Two-sided bounds on the π ionization energies of phenoxazine

Phenoxazine, C₁₂H₉NO, has the SMILES c1ccc2c(c1)Nc1ccccc1O2, whose order numbers its heavy atoms. It is held planar, with these (y, z) in Å and their images under y → −y: C1 (−3.64, −0.56), C2 (−3.61, 0.83), C3 (−2.37, 1.49), C4 (−1.19, 0.76), C5 (−1.21, −0.64), C6 (−2.45, −1.30), N7 (0, −1.33), O14 (0, 1.47). Hydrogens lie on the outer bisectors, with C–H = 1.09 Å and N–H = 1.01 Å. Ĥ is the Coulomb Hamiltonian of 8 of its 16 valence π electrons (88 electrons in all are frozen) in 8 orbitals: π₅² π₆² π₇² π₈² of Hartree–Fock (RHF) in 6-31G, and the lowest 4 of the 6 virtual π combinations closest to the STO-3G space. Its rounded integrals define a finite-basis problem, not the continuum one. Energies are in eV, with totals counted from E(RHF) = −588.742 Eh. The Fock levels are π₅ −9.53, π₆ −9.45 (16% each on C11 and C2), π₇ −8.65 (16% each on C12 and C3), π₈ −7.04 (23% on N7), π₉ 5.57 (17% each on C5 and C8), π₁₀ 5.94 (16% each on C12 and C3), π₁₁ 6.33 and π₁₂ 7.20 (15% each on C11 and C2). Percentages are uncertified weights of orbitals on atoms and, below, of vectors in excitations i → a of the RHF determinant (only the largest are listed).

ψ is the lowest of 900 ¹A₁ states (in C₂v). Bound the vertical ionization energies I₁ ≤ I₂ ≤ …, counted within each symmetry, to ²B₁ and ²A₂ states of C₁₂H₉NO⁺ in the same orbitals, with trial spaces of up to n + 1 holes and n particles (1h, 2h1p, …) and sharp floors under higher levels. Bounds are rounded outwards. Widths are taken from the printed bounds; other table entries, intermediate steps and diagnostics use unrounded values.

As exceptions, the intervals for I + ε and comparisons between bounds come from the printed numbers. In the tables, the Ritz value θ₁ is an upper bound, and so is rounded up.

A converged Temple bound fixes ψ's energy at −1.7753. Counted from there, Ritz values θ_j are upper bounds on I_j. Let W be the Gram matrix of their residuals, with W₁₁ = σ₁². Let β_m be level m + 1, rounded down after an untimed diagonalization and proved by a Cholesky factorization, so that I_(m+1) ≥ β_m. If θ_m < β_m, the eigenvalues of the m×m matrix θ_j δ_jk − W_jk/√((β_m − θ_j)(β_m − θ_k)) are lower bounds on I₁ to I_m (Lehmann; Temple for m = 1).

²B₁ has 1176 states, beginning with 91% π₈ hole, 91% π₇ hole, 27% π₈² → π₁₂ and 44% π₈² → π₁₁, and β₁ = 8.88, β₂ = 14.07 and β₃ = 15.11. The bare π₈ hole has θ = 7.044 + 1.775, and 14% of its variance is from 2h1p terms; its largest part is 9.3% π₅ π₇ π₈ → π₁₀ π₁₁. At 3h2p, θ₁ = 7.233, θ₂ = 8.966, W₁₁ = 3.246, W₂₂ = 2.774 and |W₁₂| = 0.002626. Temple gives I₁ ≥ 7.233 − 3.246/(8.88 − 7.233) ≈ 5.26. For m = 2 the diagonal is 7.233 − 3.246/6.837 = 6.76 and 8.966 − 2.774/5.104 = 8.42, and the coupling 0.002626/√(6.837×5.104) = 0.000445, so I₁ ≥ 6.75 and I₂ ≥ 8.42.
space | size | ms | θ₁ | σ₁ | I₁ ≥ (m = 1) | I₁ ≥ (m = 2) | I₁ ≥ (m = 3) | I₂ without β₁
1h | 2 | 2 | 8.82 | 5.72 | −527 | 2.30 | – | [2.59, 10.43]
2h1p | 34 | 2 | 8.45 | 5.13 | −52.13 | 3.44 | – | [3.76, 10.19]
3h2p | 206 | 3 | 7.24 | 1.80 | 5.26 | 6.75 | −253 | [8.42, 8.97]
4h3p | 588 | 18 | 7.20 | 1.41 | 6.02 | 6.90 | 6.94 | [8.62, 8.94]
5h4p | 970 | 76 | 7.143 | 0.285 | 7.095 | 7.130 | 7.132 | [8.877, 8.888]
6h5p | 1142 | 120 | 7.1414 | 0.183 | 7.1220 | 7.1364 | 7.1371 | [8.8811, 8.8866]
At 1h, m = 2 is 82 times as tight as Temple. At 3h2p, m = 3 is 130 times looser than Temple.

²A₂ has 1176 states, beginning with 82% π₆ hole, 83% π₅ hole, 57% π₈² → π₉ and 31% π₇ π₈ → π₉, and β₁ = 9.83, β₂ = 13.40 and β₃ = 14.89. The bare π₆ hole has θ = 9.447 + 1.775, and 4.3% of its variance is from 2h1p terms; its largest part is 11% π₅ π₆ π₇ → π₁₀ π₁₁. At 5h4p, Temple gives I₁ ≥ 9.708 − 0.2546²/(9.83 − 9.708) ≈ 9.17.
space | size | ms | θ₁ | σ₁ | I₁ ≥ (m = 1) | I₁ ≥ (m = 2) | I₁ ≥ (m = 3) | I₂ without β₁
1h | 2 | 1 | 11.23 | 5.30 | – | −2.18 | – | [−1.65, 11.31]
2h1p | 34 | 2 | 11.03 | 5.11 | – | −0.50 | −113 | [4.14, 11.16]
3h2p | 206 | 3 | 9.80 | 1.66 | −60.54 | 9.02 | −21.50 | [9.26, 9.91]
4h3p | 588 | 16 | 9.77 | 1.41 | −19.31 | 9.21 | 9.37 | [9.48, 9.89]
5h4p | 970 | 66 | 9.709 | 0.255 | 9.175 | 9.690 | 9.695 | [9.821, 9.833]
6h5p | 1142 | 110 | 9.7079 | 0.187 | 9.4202 | 9.6983 | 9.7010 | [9.8252, 9.8324]
At 3h2p, m = 2 is 90 times as tight as Temple.

The best bounds, including those from β, compare with Koopmans' theorem (ε is the Fock level, as rounded) as follows, for the distinct tabulated levels enclosed to within 2 eV:
state | largest part | I | width/I | Koopmans' −ε | I + ε
1 ²B₁ | 91% π₈ hole | [7.1371, 7.1414] | 0.060% | 7.04 | [0.0971, 0.1014]
2 ²B₁ | 91% π₇ hole | [8.8811, 8.8866] | 0.062% | 8.65 | [0.2311, 0.2366]
1 ²A₂ | 82% π₆ hole | [9.7010, 9.7079] | 0.071% | 9.45 | [0.2510, 0.2579]
2 ²A₂ | 83% π₅ hole | [9.83, 9.8324] | 0.024% | 9.53 | [0.3000, 0.3024]